Which importance score picks the best cubic operators

Example 1: the germyl radical with the three bonds at Ge each 40° out of plane, in 6-31G*

The germyl radical (GeH₃, SMILES [GeH3]), with the three bonds at Ge each 40° out of plane. Its nuclei are fixed at these points, in Å:
Ge 0 −0.085 0
H2 0.59 0.906 −1.022
H3 −1.18 0.906 0
H4 0.59 0.906 1.022
We keep 7 electrons in 24 localized ROHF/6-31G* orbitals of the doublet, and freeze 28 core electrons. Filled in Hartree–Fock: 1 = σ(Ge–H2), 2 = σ(Ge–H3), 3 = σ(Ge–H4). Half filled: 4 = sp(Ge). Empty: 5 = σ*(Ge–H2), 6 = σ*(Ge–H3), 7 = σ*(Ge–H4). Outer (empty, and beyond the valence shells): 8–21 = s, px, py, pz, dxy, dyz, dz², dxz, dx²−y², dxy′, dyz′, dz²′, dxz′, dx²−y²′ on Ge; 22 = s on H2; 23 = s on H3; 24 = s on H4.

H is the Hamiltonian in these orbitals, defined by its integrals rounded to doubles, and E₀ is its lowest doublet energy, in this finite basis and not the continuum. Energies are in millihartree, measured from the Hartree–Fock energy, rounded to −2076.71497 hartree. Hartree–Fock means the solution that our iterations reach, which need not be the lowest. Bounds are proved, rounding errors included, and other numbers are only computed. The bounds are rounded outwards, and the windows between them come from the printed numbers. A solve can stop short of its optimum, usually by under 0.1 millihartree, so two solves of the same program can differ slightly.

A lower bound L comes from a semidefinite program that writes H − L as a sum of squares, plus terms that vanish at this electron number and spin. The P, Q and G conditions supply the squares O†O in which O is a sum of terms a_p a_q (P), of terms a†_p a†_q (Q), or of terms a†_p a_q and a constant (G). The T2′ condition supplies (C + u)†(C + u) + (C + v)(C + v)†, whose three-body parts cancel. Here C is a sum of cubic terms a†_p a_q a_r, and u and v are sums of single annihilators. We take the state with S_z = S, and use the terms of T2′ that change S_z by ½. The dual program minimizes the energy over one- and two-electron density matrices that give the vanishing terms a zero mean and no allowed square a negative one. No real state need have these relaxed density matrices. A square's mean is a quadratic form in its coefficients, so each condition says that this form's matrix has no negative eigenvalue. To write it, we normal-order the terms with respect to Hartree–Fock, and count distinct products of spin-orbital operators as orthonormal.

An upper bound comes from a trial state, for which we try two or more choices of orbitals and starting point, suggested by a rough solve with T2′, and keep the most promising. Apart from the bound, we compute the state's second-order perturbation correction, from a random sample of its terms if there are too many to sum.

A selected-CI trial state of about 980,000 determinants in natural orbitals gives E₀ ≤ −101.8, and second-order perturbation theory would lower its energy by less than 0.01. P, Q and G give E₀ ≥ −121.3, so the window between the bounds is 19.5 wide.

The whole T2′ matrix has rows for 24³ = 13824 index triples pqr. It gives E₀ ≥ −102.4, a window of 0.6. We now start from no triples, and add them in batches. In each round every score below proposes the remaining triples that it ranks highest, we solve with each proposal, and we keep the one that gains most. The batches' sizes are drawn at random, first as 2% to 4% of all triples and then as 45% to 90% of those that we have, and rounded to one figure. We stop once we have 97% of the whole matrix's gain, or when the next batch, before rounding, would take us past 70% of its triples. The triples pqr and prq go together, with the larger of their scores. We work out the scores with energies in hartree, and add 10⁻⁷ d_p d_q d_r to break ties. Here d_p is how far the trial state's occupation of p lies from Hartree–Fock's, plus 1 if p is half filled, and Γ_ps,qr = Σ_στ ⟨a†_pσ a†_sτ a_rτ a_qσ⟩ is the two-electron density matrix.
- median change: the median of d_p, d_q and d_r.
- product: d_p d_q d_r.
- occupied annihilators: how many of q and r are occupied in Hartree–Fock.
- integrals: the sum of (pq|sr)² over s ≠ r.
- relaxed Γ: the sum of Γ_ps,qr² over s in the present relaxed density matrices, for p and s different from q and r.
- discrepancy: the sum over s of the squared difference between the present relaxed Γ_ps,qr and the trial state's.
- random: a random number.

In order of the orbitals, d = 0.049, 0.049, 0.049, 1.002, 0.033, 0.033, 0.033, 0.002, 0.004, 0.003, 0.004, 0.003, 0.003, 0.004, 0.004, 0.004, 0.001, 0.001, 0.002, 0.002, 0.003, 0.003, 0.003, 0.003.

Before trying a change, we find the lowest and the fifth-lowest eigenvalue of the enlarged T2′ matrix at the present relaxed density matrices, in thousandths. A negative eigenvalue is a violation, and any above −0.05 is shown as 0. For each proposal we also give its two highest triples, and its commonest patterns. A pattern such as e†ff says that p is an empty valence orbital and q and r are filled, and h is half filled, and o is outer.

Round 1, with a batch of at most 300 triples.
score | highest triples | patterns | lowest eigenvalue | fifth
median change | (4,4,4) (3,4,4) | f†fo 11%, f†ho 11%, h†fo 11% | −2.8 | −0.1
product | (4,4,4) (3,4,4) | f†ho 14%, h†fo 13%, o†fh 13% | −0.9 | −0.5
occupied annihilators | (4,4,4) (3,4,4) | o†fh 34%, o†ff 23% | −6.8 | −4.3
integrals | (22,22,5) (24,24,7) | o†oo 55%, o†fo 12%, o†eo 10% | −0.8 | 0
relaxed Γ | (5,1,1) (7,3,3) | o†ff 28%, f†eo 20% | −4.3 | −3.6
discrepancy | (3,3,1) (3,3,2) | o†ff 25% | −8.1 | −5.8
random | (19,12,2) (6,8,4) | o†oo 38%, o†eo 15%, o†fo 10% | 0 | 0
Gains (here and below, from the unrounded bounds), largest first: discrepancy 3.3, occupied annihilators 3.3, relaxed Γ 2.3, median change 0.17, product 0.07, integrals 0.06, random 0.00.
The best proposal makes 299 triples and gives E₀ ≥ −117.9, a window of 16.1.

Round 2, with a batch of at most 200 triples.
score | highest triples | patterns | lowest eigenvalue | fifth
median change | (3,4,4) (1,4,4) | f†ho 17%, h†fo 17%, h†ho 17% | −2.4 | −1.2
product | (3,4,4) (1,4,4) | f†ho 18%, h†fo 18%, h†ho 17% | −3.0 | −1.3
occupied annihilators | (3,4,4) (1,4,4) | o†fh 50%, o†ff 35% | −3.8 | −2.1
integrals | (22,22,5) (24,24,7) | o†oo 60%, o†fo 16% | −1.1 | −0.6
relaxed Γ | (23,2,2) (22,1,1) | f†eo 32%, o†fh 25%, o†ff 21% | −2.8 | −1.3
discrepancy | (11,3,2) (11,2,1) | o†ff 30%, o†fh 27%, f†eo 18% | −2.7 | −1.6
random | (16,20,2) (8,19,3) | o†oo 38%, o†eo 14%, o†fo 13% | −0.6 | −0.2
Gains, largest first: occupied annihilators 4.6, discrepancy 3.2, relaxed Γ 3.0, product 1.5, median change 1.3, integrals 0.83, random 0.24.
The best proposal makes 498 triples and gives E₀ ≥ −113.4, a window of 11.6.

Round 3, with a batch of at most 400 triples.
score | highest triples | patterns | lowest eigenvalue | fifth
median change | (4,16,4) (4,14,4) | f†fo 34%, f†ho 24%, h†fo 24% | −2.8 | −1.1
product | (4,16,4) (4,14,4) | f†ho 22%, h†fo 22%, h†eo 12% | −4.1 | −1.3
occupied annihilators | (18,3,1) (18,1,1) | f†ho 22%, h†fo 22%, e†ho 18% | −3.5 | −1.2
integrals | (22,22,5) (24,24,7) | o†oo 66% | −1.5 | −0.9
relaxed Γ | (2,23,23) (1,22,22) | f†eo 48%, f†oo 28%, h†eo 12% | −3.8 | −1.0
discrepancy | (18,1,1) (17,2,2) | f†eo 34%, f†oo 21% | −5.4 | −1.9
random | (24,20,2) (22,24,6) | o†oo 35%, o†fo 16%, f†oo 10% | −0.6 | −0.2
Gains, largest first: discrepancy 2.3, occupied annihilators 1.9, product 1.6, integrals 1.4, relaxed Γ 1.4, median change 1.3, random 0.40.
The best proposal makes 898 triples and gives E₀ ≥ −111.0, a window of 9.2.

Round 4, with a batch of at most 700 triples.
score | highest triples | patterns | lowest eigenvalue | fifth
median change | (4,15,4) (4,9,4) | f†fo 39%, h†fo 15% | −2.8 | −1.3
product | (4,15,4) (4,9,4) | h†fo 15%, e†ho 15%, h†eo 14% | −3.6 | −1.8
occupied annihilators | (4,15,4) (4,9,4) | o†ho 30%, h†fo 15%, e†ho 15% | −2.6 | −1.7
integrals | (22,22,5) (24,24,7) | o†oo 65% | −1.3 | −0.9
relaxed Γ | (4,16,6) (2,16,6) | f†oo 55%, f†eo 19%, h†eo 12% | −4.7 | −1.4
discrepancy | (4,10,8) (2,11,2) | f†oo 26%, f†fo 16%, f†eo 14% | −4.8 | −1.8
random | (2,19,16) (10,20,9) | o†oo 36%, o†fo 17%, o†eo 12% | −1.0 | −0.5
Gains, largest first: discrepancy 3.2, product 2.5, occupied annihilators 2.4, median change 2.1, relaxed Γ 2.0, integrals 1.4, random 0.92.
The best proposal makes 1597 triples and gives E₀ ≥ −107.9, a window of 6.1.

Round 5, with a batch of at most 1000 triples.
score | highest triples | patterns | lowest eigenvalue | fifth
median change | (4,12,4) (4,13,4) | e†fo 20%, f†fo 16%, o†fe 15% | −1.5 | −0.9
product | (4,12,4) (4,13,4) | o†ho 37%, h†oo 18%, e†ho 10% | −1.4 | −0.8
occupied annihilators | (4,12,4) (4,13,4) | o†ho 44%, f†fo 11%, e†ho 10% | −1.3 | −0.8
integrals | (22,22,5) (24,24,7) | o†oo 58%, o†fo 10% | −1.0 | −0.5
relaxed Γ | (4,11,10) (4,21,6) | f†oo 50%, h†oo 14% | −2.0 | −1.2
discrepancy | (2,23,8) (3,24,8) | f†oo 46% | −2.2 | −1.3
random | (18,14,13) (9,18,18) | o†oo 39%, o†fo 16%, o†eo 15% | −0.8 | −0.5
Gains, largest first: discrepancy 2.1, median change 1.8, occupied annihilators 1.8, relaxed Γ 1.7, product 1.5, integrals 1.4, random 1.0.
The best proposal makes 2597 triples and gives E₀ ≥ −105.7, a window of 3.9.

Round 6, with a batch of at most 2000 triples.
score | highest triples | patterns | lowest eigenvalue | fifth
median change | (4,12,4) (4,13,4) | o†fo 16%, e†eo 14%, e†fo 12% | −0.9 | −0.8
product | (4,12,4) (4,13,4) | o†ho 29%, e†eo 14%, e†fo 12% | −0.9 | −0.9
occupied annihilators | (4,12,4) (4,13,4) | o†fo 36%, o†ho 29%, e†fo 12% | −1.0 | −0.9
integrals | (22,22,5) (24,24,7) | o†oo 43%, o†eo 16% | −1.0 | −0.8
relaxed Γ | (4,19,13) (2,21,12) | o†fo 29%, e†oo 11% | −1.0 | −0.9
discrepancy | (2,12,11) (14,7,3) | o†fo 30% | −1.2 | −1.0
random | (18,23,22) (16,23,5) | o†oo 45%, o†eo 15%, o†fo 15% | −0.6 | −0.5
Gains, largest first: discrepancy 2.4, occupied annihilators 2.3, relaxed Γ 2.2, product 2.0, integrals 2.0, median change 1.9, random 1.2.
The best proposal makes 4597 triples and gives E₀ ≥ −103.3, a window of 1.5.

Round 7, with a batch of at most 4000 triples.
score | highest triples | patterns | lowest eigenvalue | fifth
median change | (4,9,3) (4,11,3) | o†oo 35%, o†eo 24%, o†fo 14% | −0.3 | −0.3
product | (4,9,3) (4,9,1) | o†eo 36%, o†fo 27%, e†oo 14% | −0.4 | −0.3
occupied annihilators | (4,9,3) (4,9,1) | o†eo 35%, o†fo 28%, e†oo 14% | −0.4 | −0.3
integrals | (22,22,5) (24,24,7) | o†oo 39%, o†eo 25%, o†fo 12% | −0.3 | −0.3
relaxed Γ | (4,11,6) (4,19,11) | o†eo 25%, o†oo 23%, o†fo 22% | −0.4 | −0.3
discrepancy | (7,22,7) (5,24,5) | o†eo 28%, o†oo 22%, o†fo 20% | −0.4 | −0.3
random | (13,14,6) (6,24,12) | o†oo 52%, o†eo 20%, o†fo 12% | −0.2 | −0.2
Gains, largest first: integrals 0.74, product 0.72, occupied annihilators 0.72, discrepancy 0.72, relaxed Γ 0.69, median change 0.68, random 0.54.
The best proposal makes 8596 triples and gives E₀ ≥ −102.6, a window of 0.8.

So 62% of the triples gain 18.7 of the possible 18.9, or 99%.

Example 2: BeGe⁻ at 4.00 Å (quartet), in cc-pVDZ

The definitions and methods carry over from above, with every symbol now referring to this example.

BeGe⁻, with its nuclei 4.00 Å apart along z. We keep 7 electrons in 26 localized ROHF/cc-pVDZ orbitals of the quartet, and freeze 30 core electrons. Filled in Hartree–Fock: 1 = s(Be), 2 = s(Ge). Half filled: 3 = pz(Ge), 4 = px(Ge), 5 = py(Ge). Empty: 6 = px(Be), 7 = py(Be), 8 = pz(Be). Outer (empty, and beyond the valence shells): 9–17 = s, px, py, pz, dxy, dyz, dz², dxz, dx²−y² on Be; 18–26 = s, px, py, pz, dxy, dyz, dz², dxz, dx²−y² on Ge.

H is the Hamiltonian in these orbitals, defined by its integrals rounded to doubles, and E₀ is its lowest quartet energy, in this finite basis and not the continuum. Energies are in millihartree, measured from the Hartree–Fock energy, rounded to −2089.89228 hartree.

A selected-CI trial state of about 1 million determinants in localized orbitals gives E₀ ≤ −113.35, and second-order perturbation theory would lower its energy by less than 0.01. P, Q and G give E₀ ≥ −125.58, so the window between the bounds is 12.23 wide.

The whole T2′ matrix has rows for 26³ = 17576 index triples pqr. It gives E₀ ≥ −113.96, a window of 0.61. We now start from no triples, and add them in batches.
- occupied indices: how many of p, q and r are occupied in Hartree–Fock.
- exchange: the exchange integral (pq|qp) times d_r.

In order of the orbitals, d = 0.177, 0.059, 1.013, 1.011, 1.011, 0.064, 0.064, 0.052, 0.006, 0.001, 0.001, 0.002, 0.000, 0.001, 0.002, 0.001, 0.000, 0.008, 0.007, 0.007, 0.006, 0.010, 0.010, 0.010, 0.010, 0.010.

Round 1, with a batch of at most 600 triples.
score | highest triples | patterns | lowest eigenvalue | fifth
median change | (3,3,3) (3,4,3) | h†ho 49%, o†hh 24% | −3.4 | −1.4
product | (3,3,3) (3,4,3) | h†ho 30%, o†hh 15% | −7.2 | −4.3
occupied indices | (3,3,3) (3,4,3) | h†ho 32%, o†hh 16% | −14.6 | −3.5
exchange | (2,3,2) (2,4,2) | o†ho 26%, h†ho 12%, e†ho 12% | −3.4 | −0.9
integrals | (2,3,2) (15,15,8) | o†oo 17%, o†ho 12%, o†eo 12% | −12.1 | −4.0
relaxed Γ | (6,1,1) (7,1,1) | o†fh 15%, h†oo 12% | −12.0 | −3.3
discrepancy | (2,4,2) (2,5,2) | f†fo 7.3%, o†fh 7.3% | −36.7 | −14.5
Gains (here and below, from the unrounded bounds), largest first: discrepancy 1.9, relaxed Γ 1.3, integrals 1.1, occupied indices 0.25, product 0.13, exchange 0.08, median change 0.01.
The best proposal makes 600 triples and gives E₀ ≥ −123.67, a window of 10.32.

Round 2, with a batch of at most 500 triples.
score | highest triples | patterns | lowest eigenvalue | fifth
median change | (4,3,3) (5,3,3) | h†ho 57%, o†hh 28% | −10.0 | −3.0
product | (4,3,3) (5,3,3) | h†ho 40%, o†hh 20% | −9.7 | −3.6
occupied indices | (4,3,3) (5,3,3) | h†ho 40%, o†hh 20% | −9.7 | −2.9
exchange | (24,24,3) (26,26,3) | o†ho 36%, h†ho 14%, e†ho 14% | −8.8 | −2.6
integrals | (15,15,8) (8,8,8) | o†oo 20%, o†ho 14%, o†eo 14% | −11.7 | −3.5
relaxed Γ | (1,9,9) (23,5,2) | h†oo 18%, o†fh 17%, h†eo 15% | −11.0 | −4.6
discrepancy | (1,9,9) (2,25,6) | o†fh 19%, f†oo 13% | −9.8 | −4.6
Gains, largest first: relaxed Γ 3.6, integrals 2.9, exchange 2.6, discrepancy 2.3, product 1.3, median change 1.2, occupied indices 1.2.
The best proposal makes 1100 triples and gives E₀ ≥ −120.10, a window of 6.75.

Round 3, with a batch of at most 900 triples.
score | highest triples | patterns | lowest eigenvalue | fifth
median change | (4,3,3) (5,3,3) | h†ho 30%, o†hh 12%, h†fo 11% | −5.8 | −1.4
product | (4,3,3) (5,3,3) | h†ho 26%, o†hh 10% | −5.9 | −2.2
occupied indices | (4,3,3) (5,3,3) | h†ho 30%, h†fo 17%, f†ho 16% | −5.8 | −1.8
exchange | (24,24,3) (26,26,3) | o†ho 39%, e†ho 10%, o†he 10% | −5.1 | −2.2
integrals | (15,15,8) (8,8,8) | o†oo 22%, o†ho 15%, o†eo 14% | −5.2 | −2.1
relaxed Γ | (2,22,6) (2,22,7) | h†oo 16%, f†oo 14% | −2.3 | −1.7
discrepancy | (1,12,1) (5,22,10) | h†oo 13%, f†oo 12% | −6.5 | −2.1
Gains, largest first: integrals 2.8, exchange 2.4, discrepancy 2.0, product 1.6, relaxed Γ 1.6, median change 1.5, occupied indices 1.4.
The best proposal makes 1999 triples and gives E₀ ≥ −117.32, a window of 3.97.

Round 4, with a batch of at most 1000 triples.
score | highest triples | patterns | lowest eigenvalue | fifth
median change | (4,3,3) (5,3,3) | h†ho 23%, h†fo 10%, f†ho 10% | −1.0 | −0.6
product | (4,3,3) (5,3,3) | h†ho 20%, e†ho 15%, o†he 15% | −1.3 | −1.0
occupied indices | (4,3,3) (5,3,3) | h†ho 23%, h†fo 17%, f†ho 17% | −1.0 | −0.6
exchange | (15,15,4) (15,15,5) | o†ho 49%, e†ho 11%, o†he 11% | −1.6 | −0.8
integrals | (6,13,9) (13,9,6) | o†oo 25%, o†fo 14%, o†eo 14% | −1.3 | −0.6
relaxed Γ | (2,22,6) (2,22,7) | f†oo 17%, h†oo 17% | −1.5 | −0.7
discrepancy | (2,22,6) (2,22,7) | o†he 16%, h†oo 15%, f†oo 11% | −1.8 | −1.1
Gains, largest first: discrepancy 1.6, relaxed Γ 1.4, integrals 1.2, product 1.1, exchange 1.1, median change 0.77, occupied indices 0.76.
The best proposal makes 2999 triples and gives E₀ ≥ −115.69, a window of 2.34.

Round 5, with a batch of at most 2000 triples.
score | highest triples | patterns | lowest eigenvalue | fifth
median change | (3,26,3) (26,3,3) | e†ho 14%, h†eo 10% | −0.7 | −0.6
product | (4,5,3) (5,4,3) | o†ho 23%, e†ho 12% | −1.1 | −0.9
occupied indices | (3,5,4) (4,5,3) | o†ho 22%, e†ho 12% | −1.1 | −0.9
exchange | (15,15,4) (15,15,5) | o†ho 40%, o†oo 11% | −1.0 | −0.8
integrals | (6,13,9) (13,9,6) | o†oo 34%, o†ho 14%, o†eo 13% | −0.9 | −0.8
relaxed Γ | (3,24,12) (2,25,12) | o†ho 14%, h†oo 12%, o†oo 10% | −1.3 | −0.8
discrepancy | (1,21,3) (17,7,5) | o†ho 12% | −1.3 | −1.0
Gains, largest first: relaxed Γ 1.0, discrepancy 1.0, integrals 0.99, exchange 0.94, product 0.90, occupied indices 0.88, median change 0.66.
The best proposal makes 4998 triples and gives E₀ ≥ −114.68, a window of 1.33.

Round 6, with a batch of at most 3000 triples.
score | highest triples | patterns | lowest eigenvalue | fifth
median change | (3,26,3) (3,22,3) | o†eo 15%, o†ho 13% | −0.5 | −0.2
product | (4,5,3) (5,4,3) | o†ho 31% | −0.5 | −0.3
occupied indices | (3,5,4) (4,5,3) | o†ho 39%, o†fo 13%, h†oo 11% | −0.5 | −0.3
exchange | (15,15,4) (15,15,5) | o†ho 29%, o†eo 21%, o†fo 13% | −0.4 | −0.3
integrals | (6,13,9) (13,9,6) | o†oo 42%, o†eo 17%, o†ho 11% | −0.3 | −0.3
relaxed Γ | (13,8,4) (22,8,2) | o†ho 17%, o†eo 17%, o†oo 16% | −0.4 | −0.3
discrepancy | (13,8,4) (23,8,4) | o†oo 18%, o†fo 16%, o†ho 14% | −0.5 | −0.4
Gains, largest first: integrals 0.49, discrepancy 0.49, exchange 0.47, relaxed Γ 0.44, product 0.40, occupied indices 0.34, median change 0.33.
The best proposal makes 7998 triples and gives E₀ ≥ −114.20, a window of 0.85.

So 46% of the triples gain 11.38 of the possible 11.62, or 98%.